As–H stretches of (trifluoromethyl)arsine with 4 quanta

In (trifluoromethyl)arsine (SMILES FC(F)(F)[AsH2]), take 2 As–H bonds that share their As atom, and no other motion. With Δrᵢ a bond's extension and Morse parameters a = 1.52 Å⁻¹, let xᵢ = aᵢΔrᵢ ∈ ℝ, pᵢ = −i∂/∂xᵢ and yᵢ = 1 − exp(−xᵢ). Masses, angles and B3LYP/def2-SVP force constants, rounded, give in cm⁻¹

H = 39.2(p₁² + p₂²) − 0.04p₁p₂ + 30900(y₁² + y₂²) − 320y₁y₂.

With eigenvalues E₀ ≤ E₁ ≤ … counted by multiplicity, enclose the cluster E₁₀ to E₁₄, in which the bonds share 4 quanta. All claims are about this model, not about experiment.

Bounds, including derived ones and the highest Ritz value, are rounded outwards (lower ones down, upper ones up), and the fraction paid for each cross term is rounded up. Percentages come from the printed numbers.

Uncoupled, the Morse levels are 2201.163(v + ½) − 39.2(v + ½)². In products of those states the cluster's diagonal energies are 10201.3 for |40⟩, |04⟩; 10435.3 for |31⟩, |13⟩; 10513.3 for |22⟩. Moving one quantum gives elements such as ⟨40|H|31⟩ = −10.8 and ⟨31|H|22⟩ = −13.3; for harmonic bonds 1 and 2 with a single quantum it would be −0.02·28.08 − 160/28.08 = −6.3, where 28.08 is √(30900/39.2). The eigenvalues of this block are the usual local-mode estimate, and are not bounds.

To count levels, pay for each cross term out of its two squares (2|ab| ≤ a² + b²). That leaves 0.999 of the pᵢ² terms and 0.994 of the yᵢ² terms, so H is at least a sum of Morse oscillators with levels 2193.452(v + ½) − 39.1608(v + ½)². It gives E₁₀ ≥ 10164.4, which is 36.3 too low. But it has just 15 states with at most 4 quanta, and the lowest of the others, |05⟩, proves E₁₅ ≥ 11966.3.

That is 1449 above the highest Ritz value in those 15 products, 10517.62, so Temple's inequality, with that Ritz vector's variance, gives E₁₄ ≥ 10517.39. For the other levels it would divide by spacings inside the cluster. Lehmann's method needs only the outer gap: if (H − λ)(H − 11966.3) is negative on a j-dimensional space, then E_(15−j) > λ. The table gives the distance between Lehmann's and Ritz's bounds before rounding (but with their floating-point margins), for three levels and for the widest in the cluster, which is also given relative to the cluster's spread of 317.

quanta in the basis | functions | E₀ | E₁₀ | E₁₄ | widest | widest/spread | time
≤ 4 | 15 | 1.3×10⁻⁶ | 0.091 | 0.22 | 0.22 | 0.069% | 50 ms
≤ 6 | 28 | 1.1×10⁻⁷ | 0.0094 | 0.016 | 0.020 | 0.0063% | 30 ms
≤ 8 | 45 | 1.3×10⁻⁷ | 0.00023 | 0.00027 | 0.00051 | 0.00016% | 70 ms
≤ 10 | 66 | 1.6×10⁻⁷ | 9.0×10⁻⁶ | 6.9×10⁻⁶ | 1.5×10⁻⁵ | 4.7×10⁻⁶% | 60 ms

The best enclosures are 2181.45545 ≤ E₀ ≤ 2181.45546 and the following. The last column is the Ritz state's weight on products with all quanta in one bond, uncertified.

level | enclosure | block's eigenvalue | which is | weight
E₁₀ | [10200.7449, 10200.7450] | 10200.7902 | too high | 1.00
E₁₁ | [10200.7606, 10200.7608] | 10200.8066 | too high | 1.00
E₁₂ | [10430.8636, 10430.8637] | 10430.9066 | too high | 0.002
E₁₃ | [10436.3318, 10436.3320] | 10436.3900 | too high | 0.002
E₁₄ | [10517.5114, 10517.5115] | 10517.5632 | too high | 3×10⁻⁵

The same calculation encloses the lower clusters. The lowest 2 levels of a cluster span [11.851, 11.852] with 1 quantum, [2.0769, 2.0770] with 2, [0.19452, 0.19454] with 3 and [0.01560, 0.01590] with 4. So for these As–H bonds the span provably shrinks from 1 to 4 quanta.

Gaps and ratios use the printed bounds unless stated. Intermediate decimals and uncertified values are each rounded from full precision.